Ising model on the square-kagome lattice, with J₁, J₂ and J₅

The infinite square-kagome lattice has sites (−1,−1), (1,−1), (−1,1), (1,1) of type A and (3,0), (0,3) of type B, repeated with periods (6,0) and (0,6), with metric R² = x² + y². Each site has a spin σ = ±1, and H = Σ J σᵢσⱼ, counting each pair once, with couplings labelled by symmetry class.

class | R² | example | pairs per site
1 | 4 | (−1,1) to (1,1), A–A | 2/3
2 | 5 | (1,1) to (3,0), A–B | 4/3
5 | 17 | (1,1) to (−3,0), A–B | 4/3

Bound the ground-state energy per site, E₀, for (J₁, J₂, J₅) = (5, −3, 4), (3, 3, −2) and (3, −1, 1).

With spatial averages C = ⟨σᵢσⱼ⟩, the energy per site is E = (2/3)J₁C₁ + (4/3)J₂C₂ + (4/3)J₅C₅. An inequality that holds in every state of a small cluster can be averaged over all the cluster's symmetry images. That makes it a linear constraint on these moments in any configuration, periodic or not. Below, a, b, c, … are the values on a cluster's sites, in order, and brackets give the classes of their pairs. Each step adds a constraint that the last optimum violates, and minimizes E again. The steps were picked from a wider search, with the final certificate known.

For (5, −3, 4), E = (10/3)C₁ − 4C₂ + (16/3)C₅. Term by term, E ≥ −38/3 at the moments (C₁, C₂, C₅) = (−1, 1, −1).
On the triangle a (1,−1), b (−3,0), c (1,1) [ac in class 1; ab, bc in 5], ⟨(a+b+c)²⟩ = 3 + 2C₁ + 4C₅ ≥ 1, as the sum is odd, so L₁ = 1 + C₁ + 2C₅ ≥ 0. It was −2 at the last optimum; now linear programming gives E ≥ −22/3 at (−1, 1, 0).
On the triangle a (1,−1), b (3,0), c (1,1) [ac in 1; ab, bc in 2], (a−b+c)² ≥ 1 gives L₂ = 1 + C₁ − 2C₂ ≥ 0. It was −2; now E ≥ −6 at (1, 1, −1).
On (3,0), (−1,1), (1,1) [bc in 1; ac in 2; ab in 5], (a+b−c)² ≥ 1 gives L₃ = 1 − C₁ − C₂ + C₅ ≥ 0. It was −2; now E ≥ −14/3 at (0, 1/2, −1/2).
The certificate is E + 14/3 = (7/3)L₁ + (5/3)L₂ + (2/3)L₃, in which no term is negative. From above, a search of periodic cells suggests σ = −1 only at (0,−3), (1,−1), (3,0), (1,1), (5,1), with periods (6,6), (6,−6) (12-site cell). Per cell 4 of 8, 4 of 16 and 12 of 16 pairs are antiparallel, which matches the optimum, so E₀ = −14/3.
Relative to the ordering energy (a uniformly random configuration’s energy minus this one’s), 14/3, the gap went 171%, 57%, 29%, 0, and dropping one constraint reopens it to 86% (L₁), 57% (L₂) or 29% (L₃). In this structure (1,1), (1,7), (5,5) and (5,11) and their periodic copies can each change at no cost, and no two share a term, so the residual entropy is at least (1/3) ln 2 per site.

For (3, 3, −2), E = 2C₁ + 4C₂ − (8/3)C₅. With L₁ to L₃, E ≥ −26/3 at (−1, −1, 1).
On the sites of L₂, (a+b+c)² ≥ 1 gives L₄ = 1 + C₁ + 2C₂ ≥ 0. It was −2; now E ≥ −14/3 at (−1, 0, 1).
On the sites of L₁, (a−b+c)² ≥ 1 gives L₅ = 1 + C₁ − 2C₅ ≥ 0. It was −2, but (1, −1, 1) still reaches −14/3.
On the sites of L₃, (a−b+c)² ≥ 1 gives L₆ = 1 − C₁ + C₂ − C₅ ≥ 0. It was −2; now E ≥ −10/3 at (0, −1/2, 1/2).
The certificate is E + 10/3 = (5/3)L₄ + L₅ + (2/3)L₆. Take σ = −1 only where x − y ≡ 2, 4, 9 mod 12 (12-site cell). Per cell 4 of 8, 12 of 16 and 4 of 16 pairs are antiparallel, which matches the optimum, so E₀ = −10/3.
Relative to the ordering energy, 10/3, the gap went 160%, 40%, 40%, 0, and dropping one constraint reopens it to 80% (L₄), 40% (L₅) or 40% (L₆). As C₅ = 1/2 + (1/8)L₄ − (3/8)L₅ − (1/4)L₆, any configuration within ε of E₀ has 1/2 − (3/8)ε ≤ C₅ ≤ 1/2 + (3/40)ε.

For (3, −1, 1), E = 2C₁ − (4/3)C₂ + (4/3)C₅. With L₁ to L₆, E ≥ −2 at (−1, 0, 0).
The certificate is E + 2 = (2/3)L₁ + (2/3)L₂ + (2/3)(1 + C₁). Take σ = −1 only at (−1,−13), (1,−11), (−1,−7), (1,−5), (−1,−1), (3,0), (1,1), (0,3), (1,5), (−1,7), (1,11), (3,12), (−1,13), (0,15), with periods (6,0), (0,30) (30-site cell). Per cell 20 of 20, 20 of 40 and 20 of 40 pairs are antiparallel, which matches the optimum, so E₀ = −2.
Relative to the ordering energy, 2, dropping one constraint reopens the gap to 67% (L₁) or 67% (L₂). For general couplings the multipliers are 2J₅/3 on L₁, −2J₂/3 on L₂ and (2J₁ + 2J₂ − 2J₅)/3 on (1 + C₁). Varying J₂ alone, the proof holds for −2 ≤ J₂ ≤ 0. Below −2 the structure is beaten by σ = −1 only at (0,−3), (1,−1), (3,0), (1,1), (5,1), with periods (6,6), (6,−6) (12-site cell), with moments (0, 1/2, −1/2).

The searches whose results were kept took 0.3 s.